Interstitial ordering on the fcc lattice, with a hard core, V₂ and V₃

The infinite fcc lattice consists of the integer points (x, y, z) with x + y + z even, with metric R² = x² + y² + z². Each site has an occupation n = 0 or 1, and H = Σ V nᵢnⱼ, counting each pair once, with couplings labelled by symmetry class. No two particles may form a pair of class 1. The particles model guest atoms in the octahedral holes of an fcc host, ignoring any lower symmetry of the host.

class | R² | example | pairs per site
1 | 2 | (0,0,0) to (1,1,0) | 6
2 | 4 | (0,0,0) to (2,0,0) | 3
3 | 6 | (0,0,0) to (2,1,1) | 12

Bound the least energy per site E₀ at each filling θ from 0 to close packing, for (V₂, V₃) = (10, 1), (4, −1) and (20, 7).

With spatial averages θ = ⟨n⟩ and P = ⟨nᵢnⱼ⟩, the energy per site is E = 3V₂P₂ + 12V₃P₃. An inequality that holds in every state of a small cluster can be averaged over all the cluster's symmetry images. That makes it a linear constraint on these moments in any configuration, periodic or not. Below, a, b, c, … are the values on a cluster's sites, in order, and brackets give the classes of their pairs. Coexisting domains of two structures attain the chord between their points (θ, E). Kanamori's method proves a chord to be E₀ by writing E minus the chord as a sum of nonnegative terms.

For (10, 1), E = 30P₂ + 12P₃. A search of periodic cells suggests these structures, with moments (θ, P₂, P₃):
I: the empty lattice; (0, 0, 0); E = 0
II: particles only at (0,0,0), with periods (2,2,0), (2,0,2), (0,2,2) (8-site cell); (1/8, 0, 0); E = 0
III: particles only where 3x + 5y − z ≡ 0 mod 12 (6-site cell); (1/6, 0, 1/18); E = 2/3
IV: particles only where 2x + z ≡ 0 mod 4 (4-site cell); (1/4, 1/6, 1/12); E = 6

Chord I–II is exact, as E = 30P₂ + 12P₃ ≥ 0.
On the 8-site cluster a (1,0,−1), b (1,−1,0), c (0,0,0), d (2,0,0), e (1,1,0), f (0,−1,1), g (1,0,1), k (0,1,1) [ab, ac, ad, ae, bc, bd, bf, bg, ce, cf, cg, ck, de, dg, eg, ek, fg, gk excluded; ag, be, cd, fk in class 2; af, ak, bk, df, dk, ef in 3], the integer N = a+b+c+d+e+f+g+k has ⟨N⟩ = 8θ and ⟨N²⟩ = 8θ + 8P₂ + 12P₃, so (N−1)(N−2) ≥ 0 gives L₁ = 1 − 8θ + 4P₂ + 6P₃ ≥ 0.
Chord II–III is exact, as E − (16θ − 2) = 2L₁ + 22P₂ ≥ 0.
On the tetrahedron a (0,−1,−1), b (2,0,0), c (1,1,0), d (1,0,1) [bc, bd, cd excluded; ab, ac, ad in 3], N = b+c+d−a has ⟨N⟩ = 2θ and ⟨N²⟩ = 4θ − 6P₃, so N(N−1) ≥ 0 gives L₂ = θ − 3P₃ ≥ 0.
On a (1,0,−1), b (1,−1,0), c (0,0,0), d (2,0,0), e (1,1,0), f (1,0,1), g (0,1,1) [ab, ac, ad, ae, bc, bd, bf, ce, cf, cg, de, df, ef, eg, fg excluded; af, be, cd in 2; ag, bg, dg in 3], N = a+b+c+d+e+f+g has ⟨N⟩ = 7θ and ⟨N²⟩ = 7θ + 6P₂ + 6P₃, so (N−1)(N−2) ≥ 0 gives L₃ = 1 − 7θ + 3P₂ + 3P₃ ≥ 0.
Chord III–IV is exact, as E − (64θ − 10) = 6L₂ + 10L₃ ≥ 0.
On (0,0,0), (2,0,0), (0,1,1) [ac excluded; ab in 2; bc in 3], (a−b+c)(a−b+c−1) ≥ 0 gives L₄ = θ − P₂ − P₃ ≥ 0.
Also 1/4 − θ = (1/4)L₃ + (3/4)L₄, so IV is close-packed.

So at chemical potential μ the ground state has θ = 1/8 for 0 < μ < 16 and θ = 1/6 for 16 < μ < 64. A linear program at fixed θ also bounds E₀, starting from the range that the one-site moment leaves each term alone (Fréchet's inequalities). The table gives its bound at the θ of II, III and IV as larger clusters are admitted, and the worst gap there, relative to |E| = 6 of IV.

θ | 1/8 | 1/6 | 1/4 | gap
each term alone (Fréchet) | 0 | 0 | 0 | 100%
plus L on ≤ 3 sites | 0 | 0 | 0 | 100%
plus L on ≤ 4 sites | 0 | 0 | 0 | 100%
plus L on ≤ 7 sites | 0 | 2/3 | 6 | 0
plus L on ≤ 8 sites | 0 | 2/3 | 6 | 0

For (4, −1), E = 12P₂ − 12P₃. The candidates are:
I: θ = 0, E = 0
III: θ = 1/6, E = −2/3
IV: θ = 1/4, E = 1

Chord I–III is exact, as E + 4θ = 4L₂ + 12P₂ ≥ 0.
Chord III–IV is exact, as E − (20θ − 4) = 8L₂ + 4L₃ ≥ 0.
So θ = 1/6 for −4 < μ < 20. At θ = 1/4 the linear program's bound, with Fréchet's inequalities always kept, drops from 1 to −3 without L₂ and 1/2 without L₃. No other single L matters there.

For (20, 7), E = 60P₂ + 84P₃. The candidates are:
I: θ = 0, E = 0
II: θ = 1/8, E = 0
III: θ = 1/6, E = 14/3
V: particles only at (0,0,0), with periods (2,0,0), (0,2,0), (0,0,2) (4-site cell); (1/4, 1/4, 0); E = 15

Chord I–II is exact, as E = 60P₂ + 84P₃ ≥ 0.
Chord II–III is exact, as E − (112θ − 14) = 14L₁ + 4P₂ ≥ 0.
Chord III–V is exact, as E − (124θ − 16) = 12L₁ + 4L₃ ≥ 0.
So θ = 1/8 for 0 < μ < 112 and θ = 1/6 for 112 < μ < 124. At θ = 1/4 the linear program's bound drops from 15 to 29/2 without L₃. No other single L matters there.

The searches whose results were kept took 0.04 s, with candidate clusters and inequalities already listed.